Four particles with a power-law potential: the lowest level of each permutation symmetry

Four particles of equal mass move in the three-dimensional continuum at zero total momentum, with H = Σpᵢ²/2m + Σv(rᵢⱼ) over 6 pairs and v(r) = r⁴. Units are ħ = m = 1. Functions of their positions are sorted by Young diagrams, from the symmetric [4] to the antisymmetric [1,1,1,1]. Bound the bottom E of the spectrum for each diagram. Which orderings follow?

Bounds and ranges are rounded outwards (lower ends down, upper ends up). Gaps come from the printed numbers.

Pairs. At zero total momentum H is the sum over pairs of ap² + v with a = 2/4 (Hall–Post), so an even pair is above that operator's lowest even level, and an odd pair above its lowest odd one. These are at least 2.393 and 4.478. On average, even pairs outnumber odd ones by the diagram's content, Σ(column − row).
Stars. H is also half the sum, over each choice of a central particle, of the others moving independently around it in ap² + v with a = 1/3 (Lévy-Leblond). They must fill its levels as if each column of the diagram were one kind of fermion. Let Fₙ be the sum of the lowest n states; labels such as 1p count the levels within a partial wave. A column of length n then contributes [(4 − n)Fₙ + nFₙ₋₁]/2. The lowest states are at or above 1.826 (1s) and 3.417 (1p ×3).
diagram | content | even, odd pairs | pairs: E ≥
[4] | 6 | 6, 0 | 14.35
[3,1] | 2 | 4, 2 | 18.52
[2,2] | 0 | 3, 3 | 20.61
[2,1,1] | −2 | 2, 4 | 22.69
[1,1,1,1] | −6 | 0, 6 | 26.86
Stars beat pairs for none of these; for [1,1,1,1] they give 2 F₃ ≥ 17.32.

Upper bounds come from one determinant for each column, a product that has exactly that symmetry because the columns fill nested sets of oscillator orbitals, the lowest being exp(−r²/2s), filled in the order x, y, z, xx, xy, xz, yy, …. With Q quanta, their internal kinetic energy is (Q + 4.5)/2s, and their potential energy is a sum of Talmi integrals Iₖ, the means of v in the densities r²ᵏ exp(−r²/2s). As v is convex in r², any tangent α + λr² lies below it, and that solvable problem bounds E from the same side (envelope theory). The gap to the best lower bound is relative to the trial state's kinetic energy.
diagram | Q | ⟨V⟩ | s | E ≤ | envelope: E ≥ | gap
[4] | 0 | 6I₀ | 0.232 | 14.55 | 12.26 | 2.1%
[3,1] | 1 | 4I₀ + 2I₁ | 0.22 | 18.80 | 16.02 | 2.2%
[2,2] | 2 | (11/4)I₀ + (5/2)I₁ + (3/4)I₂ | 0.21 | 23.24 | 20.02 | 17%
[2,1,1] | 2 | 2I₀ + 4I₁ | 0.212 | 22.98 | 20.02 | 1.9%
[1,1,1,1] | 3 | 6I₁ | 0.207 | 27.12 | 24.23 | 1.4%

What follows. The bounds order 9 of the 10 pairs of diagrams, through chains of these steps: [4] is below [3,1]; [3,1] is below [2,2] and [2,1,1]; [2,2] and [2,1,1] are below [1,1,1,1]. The step from [4] to [3,1] costs between 3.97 and 4.45.